Three electrons in a triple well, in one dimension

Three electrons (ħ = m = 1) move in the continuum on the whole line, in the potential v(x) = −4 exp(−(x + 2)²) − 4 exp(−x²) − 4 exp(−(x − 2)²). They have the softened Coulomb repulsion w(r) = 1/√(r² + 1). E is the lowest doublet, and E′ the lowest quartet.

Bounds, including those on v, orbital energies and Onsager's cost, are rounded outwards (lower ones down, upper ones up). Gaps and the percentage recovered come from the printed numbers.

Cutting the line at ±6 with Neumann conditions can only lower E, and v ≥ −0.001 outside. With one, two or three electrons out there, their repulsion dropped and the rest bounded as below, the energy is at least −6.297 − 0.001 = −6.298, −3.449 − 2 × 0.001 = −3.451 or −3 × 0.001 = −0.003. So a lower bound for |x| < 6 holds on the whole line, up to −6.298.

Inside the cuts, orbitals 1 to 5 have energies of at least −3.449, −3.084, −2.682, −1.539, −0.766. Dropping w gives E ≥ −2 × 3.449 − 3.084 = −9.982.

Onsager: w is positive definite, so the three electrons with countercharges 0.9, 1.1 and 0.9 at −2, 0 and 2 have energy ≥ 0, self-terms included. In place of their repulsion, v gains 0.9w(|x + 2|) + 1.1w(|x|) + 0.9w(|x − 2|), at a cost of ½(3 + 0.9² + 1.1² + 0.9²)w(0) + 1.98w(2) + 0.81w(4) ≤ 3.997. The new levels inside the cuts give E ≥ −2 × 1.721 − 1.492 − 3.997 = −8.931, recovering 69% of w's effect (about 1.52).

A preliminary trial state gives E ≤ −8.45. Bazley's inequality w ≥ P[P(w + c)⁻¹P]⁻¹P − c holds for any projection P and shift c > 0. If P keeps the orbital products with energy under the cutoff −8.45 + 3c, all others stay at or above −8.45, and a finite matrix gives the bound. Projected singly, the pairs in the orbitals (1,1,2), even or odd under exchange, would trade means for harmonic means:
pair | number | ⟨w⟩ | 1/⟨1/(w + 0.2)⟩ − 0.2
(1,1) even | 1 | 0.670 | 0.602
(1,2) odd | 1.5 | 0.547 − 0.135 ≈ 0.412 | 0.380
(1,2) even | 0.5 | 0.547 + 0.135 ≈ 0.682 | 0.625
First order is about −9.982 + 0.670 + 1.5 × 0.412 + 0.5 × 0.682 ≈ −8.353. The cutoff −7.85 keeps eleven doublets and gives −8.472. The best trial state's main configurations in the first eight orbitals have these uncertified weights.
orbitals | energy | in that matrix's lowest state | in the best trial state
(1,1,2) | −2 × 3.449 − 3.084 = −9.982 | 0.9010 | 0.8965
(1,2,3) | −3.449 − 3.084 − 2.682 = −9.215 | 0.0874 | 0.0911
(1,1,4) | −2 × 3.449 − 1.539 = −8.437 | 0.0067 | 0.0069
(2,3,3) | −3.084 − 2 × 2.682 = −8.448 | 0.0049 | 0.0041
(1,2,5) | −3.449 − 3.084 − 0.766 = −7.299 | left out | 0.0005
(1,3,4) | −3.449 − 2.682 − 1.539 = −7.670 | left out | 0.0003
all others | – | under 0.0005 | 0.0006

Rayleigh–Ritz with walls at ±6 gives upper bounds, and gaps are relative to w's effect, 1.52.
c | cutoff | Neumann states | lower | upper | gap | time
0.2 | −7.85 | 11 | −8.472 | −8.455 | 1.1% | 60 ms
0.7 | −6.35 | 33 | −8.4611 | −8.4580 | 0.20% | 60 ms
1.5 | −3.95 | 116 | −8.45945 | −8.45911 | 0.022% | 70 ms
3 | 0.55 | 475 | −8.459226 | −8.459191 | 0.0023% | 0.23 s
5 | 6.55 | 1261 | −8.4592049 | −8.4591994 | 0.00036% | 1.7 s
With fewer states, Neumann cuts at ±3 give −8.733 inside and −7.891 outside, and walls there give −8.233. Neumann cuts at ±4 give −8.463 inside and −6.372 outside, and walls there give −8.455. Altogether −8.4592049 ≤ E ≤ −8.4591994.

The same method encloses the other state.
state | bound without w (inside the cuts) | main orbitals and weight | lower | upper | minus E
lowest quartet | −9.215 | (1,2,3), 99% | −7.9625089 | −7.9625046 | [0.4966905, 0.4967003]

Other repulsions give:
w | E | E′ − E
0.1/√(r² + 1) | [−9.81950, −9.81949] | [0.73273, 0.73275]
0.25/√(r² + 1) | [−9.58136, −9.58134] | [0.68458, 0.68461]
0.5/√(r² + 1) | [−9.19539, −9.19537] | [0.61286, 0.61289]
1.5/√(r² + 1) | [−7.76074, −7.76069] | [0.40777, 0.40784]